Delsarte–Yudin and Cohn–Woo three-point bounds for 31 particles on the sphere S⁹ with the Riesz repulsion 1/r⁴

N = 31 classical particles lie on the unit sphere in ℝ¹⁰, and r is the chord between two. The energy E sums 1/r⁴ over all 465 pairs, and E₀ is its minimum.

Bounds are rounded outwards (lower ones down, upper ones up). The percentages that pairs and triples leave or close come from the printed bounds.

With t = x·y = 1 − r²/2, a pair has f(t) = 1/(2 − 2t)². The zonal polynomials of S⁹ are P₁ = t, P₂ = (10t² − 1)/9, P₃ = (4t³ − t)/3, P₄ = (56t⁴ − 24t² + 1)/33, … By the addition theorem, each structure factor S_k = 1 + (2/31) Σ_pairs P_k(t) is a sum of squares. For h = Σ c_k P_k,
E = 480.5 c₀ − 15.5 h(1) + Σ_pairs (f − h) + 15.5 Σ_(k≥1) c_k S_k,
so E₀ ≥ 480.5 c₀ − 15.5 h(1) if h ≤ f and c₁, c₂, … ≥ 0.

Where should h touch f? The uniform moments are ⟨t^j⟩ = 0, 1/10, 0, 1/40, … If S₁ to S_m vanished, a particle's 30 partners would have Σ t^j = 31⟨t^j⟩ − 1 = −1, 21/10, −1, −9/40, … up to j = m. Rule m, the Gauss or Radau quadrature for these sums, puts w partners at each root t of a polynomial. As f's derivatives are nonnegative, its Hermite interpolant there is an h ≤ f. Each has c_k ≥ 0, and proves E₀ ≥ 15.5 Σ w f. The last column is the rule's own 1 + Σ w P_(m+1)(t), which no real configuration can make negative. All entries are calculated from the unrounded t and w.
m | polynomial | t (w) | f(t) | lower bound | S_(m+1)
1 | 30t + 1 | −1/30 (30) | 0.2341 | 108.8 | −2.3
2 | (t + 1)(290t − 11) | −1 (2.06), 0.038 (27.94) | 0.06250, 0.2701 | 118.96 | −1.4
3 | 200t² + 90t − 11 | −11/20 (6.15), 1/10 (23.85) | 0.1041, 0.3086 | 124.00 | 1.3
At m = 4, the rule has a root outside (−1, 1). Rule 3 has S₅ = 1.6, S₆ = 0.74, S₇ = 0.81, S₈ = 1.1, S₉ = 1.0, and nothing negative up to k = 16, so by duality those degrees add nothing.

For an explicit h of degree 3, round the nodes to −0.6, −0.6, 0.1, 0.1 (doubled where h is tangent). Calculated unrounded and shown to 4 decimals, f's divided differences are
order 0: 0.0977, 0.0977, 0.3086, 0.3086
order 1: 0.1221, 0.3014, 0.6859
order 2: 0.2562, 0.5492
order 3: 0.4186
h = 0.0977 + 0.1221(t + 0.6) + 0.2562(t + 0.6)² + 0.4186(t + 0.6)²(t − 0.1)
= 0.2481 + 0.53t + 0.7167t² + 0.4186t³
= 0.3197 + 0.6346 P₁ + 0.645 P₂ + 0.314 P₃.
Here f − h = (t + 0.6)²(t − 0.1)² f⁽⁴⁾(ξ)/24 ≥ 0, h(1) = 1.9133 and E₀ ≥ 123.9.

Could real particles follow rule 3? Call its shells A, B. The polynomials ℓ_a = Σ ℓ_ak P_k that are 1 on shell a and 0 on the others are 0.1538 − 1.5385 P₁, 0.8462 + 1.5385 P₁. Sums of their products would be uniform averages, so a pair in shell c, at t, would carry 31 Σ ℓ_ak ℓ_bk P_k(t)/n_k − ℓ_a(1)δ_bc − ℓ_b(1)δ_ac triangles with the other sides a and b, where n_k = 1, 10 counts harmonics. The table uses the unrounded t and ℓ.
ab on c | Gram determinant | count
AA on A | −0.24 | −0.533
AB on A | 0.446 | 5.686
BB on A | 0.667 | 18.16
AA on B | 0.446 | 1.467
AB on B | 0.667 | 4.686
BB on B | 0.972 | 18.16
The count is negative for AA on A. About one particle, each of its B partners would see others at azimuthal cosines −0.566 (×4.686), 0.091 (×18.16), so (from the unrounded values) their structure factors on S⁸ would start 0, 0, 0.23, 1.36, 1.51, 0.71.

For three distinct particles x, y, z let u = x·y, v = x·z, p = y·z − uv and q = (1 − u²)(1 − v²). The zonal polynomials of the azimuths about x become Q₀ = 1, Q₁ = p, Q₂ = (9p² − q)/8, Q₃ = (11p³ − 3pq)/8, Q₄ = (143p⁴ − 66p²q + 3q²)/80, Q₅ = (39p⁵ − 26p³q + 3pq²)/16, … Averaged over triples, M_k[i, j] = 29⟨u^i v^j Q_k⟩ + ⟨u^(i+j) (1 − u²)^k⟩ is positive semidefinite, by the same addition theorem, and the Gram determinant requires q ≥ p². A semidefinite program adds this up to total degree D, and interval arithmetic verifies its bound.
D | moments | nearest shells t (w) with w > 0.06, uncertified | lower bound | seconds
6 | 22 | −1 (0.1), −0.54 (6), −0.01 (3.2), 0.11 (20.7) | 124.21 | 0.08
8 | 40 | −0.62 (3.7), −0.31 (3.6), 0.1 (22.2), 0.38 (0.4) | 125.003 | 0.3
10 | 66 | −0.76 (0.5), −0.55 (4.8), −0.06 (7.6), 0.14 (16.8), 0.32 (0.4) | 125.155 | 0.6
12 | 101 | −0.83 (0.1), −0.58 (4.9), −0.33 (0.4), 0.003 (13.2), 0.18 (11.4) | 125.177 | 2.6
14 | 146 | −0.59 (4.8), −0.41 (0.2), −0.002 (13.8), 0.12 (1.4), 0.19 (9.7) | 125.180 | 8.3
16 | 203 | −0.59 (4.9), 0 (14.6), 0.19 (10.4) | no gain | 19

The best of 1000 numerical descents has, numerically, 5 kinds of site (16 + 6 + 6 + 2 + 1), with t from −0.804 to 0.293. Its verified energy gives 125.180 ≤ E₀ ≤ 125.493. Random positions average 186.00, so the correlation energy (the amount that the upper bound saves) is 60.51. Pairs alone leave 2.5% of the correlation energy. Triples close 14.1% of that at D = 6, 67.2% at D = 8, 77.4% at D = 10, 78.8% at D = 12, 79.0% at D = 14 and 79.0% at D = 16, leaving 0.52%.

At D = 8 the gain over pairs (uncertified) falls to 43% without M₀, 26% without M₁ and 63% without M₂. It stays above 95% without any one of q ≥ p², M₃ and M₄. At D = 16, S₁ to S₅ are 0, 0.0048, 0.032, 1.5, 1.3 in the relaxed optimum (where 0 means under 10⁻⁴) and 2.2×10⁻⁵, 0.0094, 0.029, 1.5, 1.3 in the trial. On the trial, the certificate's slack comes from penalized triangles (50%), M₂ (29%), M₁ (16%) and smaller terms (5%). No pair's slack can exceed the gap, so interval bounds on it show that a ground state has every r ≥ 0.67.